The Hartree–Fock weight in F₂BNH₂, from energy moments

F₂BNH₂ has the twofold axis z pointing from B to N, and its two ends twisted by τ from the planar (yz) form. It has F–B = 1.33 Å, B–N = 1.40 Å, N–H = 1.01 Å, ∠FBN = 121°, ∠HNB = 122° and τ = 0°. Ĥ is the Coulomb Hamiltonian of 24 electrons (8 more are frozen) in 14 orbitals: 4a₁² 2b₂² 5a₁² 6a₁² 3b₂² 7a₁² 1b₁² 4b₂² 1a₂² 5b₂² 8a₁² 2b₁² of Hartree–Fock (RHF) in cc-pVDZ, and the lowest 2 of the 6 virtual combinations closest to the STO-3G space. Its rounded integrals define a finite-basis problem, not the continuum one. Energies are in mEh, with totals counted from E(RHF) = −279.367 Eh. The Fock levels are 4a₁ −1627 (84% on F), 2b₂ −1597 (86% on F), 5a₁ −1175 (61% on N), 6a₁ −802 (75% on F), 3b₂ −754 (67% on F), 7a₁ −732 (51% on F), 1b₁ −697 (82% on F), 4b₂ −673 (40% on N), 1a₂ −642 (100% on F), 5b₂ −624 (90% on F), 8a₁ −614 (54% on F), 2b₁ −446 (87% on N), 3b₁ 319 (77% on B) and 9a₁ 514 (39% on H). Percentages are uncertified weights of orbitals on sets of like atoms and, below, of vectors in excitations i → a of the RHF determinant (only the largest are listed).

ψ is the lowest of 861 ¹A₁ states (in C₂v), with energy E₀. Bound w = |⟨Φ|ψ⟩|², for the RHF determinant Φ, from its Lanczos coefficients a_k (diagonal) and b_k, which encode its energy moments, and a sharp floor under the second level. Bounds are rounded outwards. Widths are taken from the printed bounds; other table entries, intermediate steps and diagnostics use unrounded values.

As exceptions, (V/D)², the share of the variance and the share of the slack come from the printed numbers.

The second ¹A₁ level (93% 2b₁ → 3b₁), rounded down, is β = 444. A verified Cholesky factorization of Ĥ − β plus a rank-one term proves that only ψ lies below it (this step needs the whole matrix, and is not timed below). So w is Φ's whole weight below 444. These are the heaviest excitations in ψ, each with the norm V and mean energy D of its part of ĤΦ, and the first-order weight (V/D)² (all uncertified):
excitation | coupling V | energy D | (V/D)² | weight in ψ
2b₁² → 3b₁² | 60 | 1243 | 0.0023 | 0.0024
5a₁ 2b₁ → 3b₁ 9a₁ | 77 | 2003 | 0.0015 | 0.0016
1b₁² → 3b₁² | 49 | 1605 | 0.00093 | 0.00073
2b₁ → 3b₁ | 0 | – | 0 | 0.00047
1a₂² → 3b₁² | 41 | 1596 | 0.00066 | 0.00046

Their V² make up 42% of the variance, b₁² = 179.82². With a₁ = 0, Cantelli's inequality gives w ≥ 444²/(444² + 179.82²) ≈ 0.859. Next, a₂ = 2173.27, so the Ritz values are 1086.635 ∓ √(1086.635² + 179.82²) = −14.78 and 2188.05. As E₀ is below the first, averaging (Ĥ − 2188.05)² in Φ gives w ≤ (179.82² + 2188.05²)/2202.83² ≈ 0.994 (Gauss). For the other side, the pivots of the Lanczos matrix minus β start from d₁ = −444, with d₂ = 2173.27 − 444 + 179.82²/444 = 1802.1. Closing the chain with a* = β + b₂²/d₂ = 444 + 766.51²/1802.1 = 770.0 makes β an eigenvalue, with the levels −22.2, 444 and 2521.5 (Gauss–Radau) and the lowest eigenvector (1, −0.1237, 0.1197). No spectrum with these moments has less weight below β (Chebyshev–Markov–Stieltjes), so w ≥ 1/(1 + 0.1237² + 0.1197²) ≈ 0.971.

Repeating this for 10 steps (3 ms to find a_k and b_k), the lowest levels also enclose E₀ (Lehmann, Ritz). The last column uses the uncertified w = 0.98970:
k | a_k | b_k | d_k | a* | E₀ ≥ | E₀ ≤ | w ≥ | w ≤ | width/(1 − w)
1 | 0 | 180 | −444 | 371 | −72.9 | 0 | 0.859 | 1 | 14
2 | 2173 | 767 | 1802 | 770 | −22.3 | −14.7 | 0.971 | 0.994 | 2.2
3 | 3001 | 1380 | 2231 | 1298 | −17.8 | −16.2 | 0.9855 | 0.9915 | 0.58
4 | 3692 | 1985 | 2394 | 2089 | −17.08 | −16.53 | 0.9883 | 0.9908 | 0.24
5 | 4673 | 2320 | 2584 | 2527 | −16.88 | −16.66 | 0.9892 | 0.9904 | 0.12
6 | 4519 | 2131 | 1992 | 2724 | −16.821 | −16.733 | 0.98952 | 0.99007 | 0.053
7 | 4529 | 2037 | 1805 | 2744 | −16.804 | −16.768 | 0.98963 | 0.98989 | 0.025
8 | 4236 | 1947 | 1492 | 2985 | −16.799 | −16.785 | 0.98966 | 0.98978 | 0.012
9 | 4884 | 1875 | 1899 | 2295 | −16.7959 | −16.7912 | 0.989685 | 0.989729 | 0.0043
10 | 4336 | 1784 | 2042 | 2003 | −16.7947 | −16.7930 | 0.989696 | 0.989713 | 0.0017

At k = 3, 70% of the slack is in the lower bound, whose spectrum puts 0.0078 at 444. The true second level has 0.0011, and the heaviest excited levels have 0.0011 at 445 (93% 2b₁ → 3b₁), 0.00068 at 673 (95% 1b₁ → 3b₁) and 0.0012 at 1269 (36% 2b₁² → 3b₁²), uncertified. Lowering β to 214 or 75 would leave w ≥ 0.972 or 0.895. Knowing E₀ = −16.79 would give Eckart's w ≥ 444/460.79 ≈ 0.963, and Gordon's w ≤ 1/(1 + (16.79/179.82)²) ≈ 0.992, and then [0.9871, 0.9904] at k = 2, [0.98919, 0.98999] at k = 3 and [0.98955, 0.98984] at k = 4.

Varying F–B, with new orbitals each time:
F–B | b₁ | a₂ | b₂ | β | w ≥ (Cantelli) | w at k = 2 | w later | heaviest excitation
1.20 Å | 187 | 2129 | 624 | 488 | 0.871 | [0.977, 0.993] | [0.9876, 0.9910] at k = 3 | 0.15% 2b₁² → 3b₁²
1.33 Å | 180 | 2173 | 767 | 444 | 0.859 | [0.971, 0.994] | [0.9883, 0.9908] at k = 4 | 0.24% 2b₁² → 3b₁²
1.60 Å | 214 | 1839 | 801 | 383 | 0.762 | [0.933, 0.988] | [0.9758, 0.9790] at k = 5 | 0.43% 2b₁² → 3b₁²
1.80 Å | 211 | 1520 | 746 | 312 | 0.685 | [0.894, 0.982] | [0.9653, 0.9679] at k = 6 | 0.55% 2b₁² → 3b₁²
2.10 Å | 216 | 1207 | 716 | 159 | 0.351 | [0.697, 0.971] | [0.9365, 0.9390] at k = 8 | 1.6% 5b₂² → 9a₁²